The vorticity at which a superconducting disc nucleates in a non-uniform field

The linearized Ginzburg–Landau operator H = (−i∇ − A)² acts on the continuum disc r < 1, with ∂ψ/∂r = 0 at r = 1. The field is B = 6 − 4r², so A_φ = 3r − r³. Which angular factor e^(imφ) has the lowest level E, and what is E?

Bounds are rounded outwards (lower ones down, upper ones up). Gaps come from the printed numbers.

The enclosed flux is Φ = 3r² − r⁴ quanta, and sector m has the potential (m − Φ)²/r². Since 0 ≤ Φ ≤ 2, any m < 0 or m > 2 has a higher potential everywhere than the nearer of those two, and can't be lowest. Put x = r² and write the radial function as r^|m| f(x). For f > 0 obeying the boundary conditions, a sector's lowest level lies within the range of Hf/f (Barta). When its numerator and denominator are expanded in x^j(1 − x)^(n − j), with n the larger degree, Hf/f is a weighted mean of the ratios of their coefficients. Numerical solutions suggest separating the sectors at 2.3.

m = 1: Hf = −4x f″ − 8f′ − (6 − 11x + 6x² − x³)f, with f′(1) = −½f(1).
  f = 8 − 7x + 4x² − x³, f′ = −7 + 8x − 3x²,
  Hf/f = (8 + 34x − 101x² + 100x³ − 42x⁴ + 10x⁵ − x⁶)/(8 − 7x + 4x² − x³).
The ratios are 8/8 ≈ 1.00, 82/41 ≈ 2.00, 189/89 ≈ 2.12, 196/105 ≈ 1.87, 112/71 ≈ 1.58, 40/26 ≈ 1.54, 8/4 ≈ 2.00, all below 2.3.

m = 0: Hf = −4x f″ − 4f′ + (9x − 6x² + x³)f, with f′(1) = 0.
  f = 8 − 5x + 4x² − x³, f′ = −5 + 8x − 3x²,
  Hf/f = (20 + 8x − 57x² + 74x³ − 38x⁴ + 10x⁵ − x⁶)/(8 − 5x + 4x² − x³).
The ratios are 20/8 ≈ 2.50, 128/43 ≈ 2.98, 283/99 ≈ 2.86, 326/125 ≈ 2.61, 222/91 ≈ 2.44, 88/36 ≈ 2.44, 16/6 ≈ 2.67, all above 2.3.

m = 2: Hf = −4x f″ − 12f′ − (12 − 13x + 6x² − x³)f, with f′(1) = −f(1).
  f = 9 − 11x + 8x² − 4x³ + x⁴, f′ = −11 + 16x − 12x² + 4x³,
  Hf/f = (24 − 7x − 53x² + 131x³ − 123x⁴ + 45x⁵ − 10x⁶ + x⁷)/(9 − 11x + 8x² − 4x³ + x⁴).
The ratios are 24/9 ≈ 2.67, 161/52 ≈ 3.10, 409/131 ≈ 3.12, 601/186 ≈ 3.23, 571/160 ≈ 3.57, 331/83 ≈ 3.99, 96/24 ≈ 4.00, 8/3 ≈ 2.67, all above 2.3.

So the ground state has m = 1. Polynomials fitted to flatten Hf/f about the numerical energies, checked exactly, for it and for m = 0, which lies about 0.877 higher:
degree | E ≥ | E ≤ | m = 0 level ≥ | ≤ | E's gap/splitting | seconds
3 | 1.46 | 2.03 | 2.49 | 2.77 | 0.65 | 0.01
4 | 1.728 | 1.815 | 2.624 | 2.672 | 0.099 | 0.01
6 | 1.7723 | 1.7737 | 2.64990 | 2.65063 | 0.0016 | 0.02
8 | 1.773008 | 1.773021 | 2.6502715 | 2.6502788 | 1.5e-5 | 0.03
11 | 1.7730145323 | 1.7730145381 | 2.6502752145 | 2.6502752182 | 6.6e-9 | 0.05

The candidate sectors' lowest levels are about 2.650 (m = 0), 1.773 (m = 1) and 3.405 (m = 2). The commutator bound H ≥ B would claim 2, which is false here: it omits a boundary term.

The lowest sector as B is scaled:
factor | m | lower | upper
0.3 | 0 | 0.2467 | 0.2468
0.55 | 0 | 0.8231 | 0.8232
0.85 | 1 | 1.6231 | 1.6232
1 | 1 | 1.7730 | 1.7731
1.1 | 1 | 1.9458 | 1.9459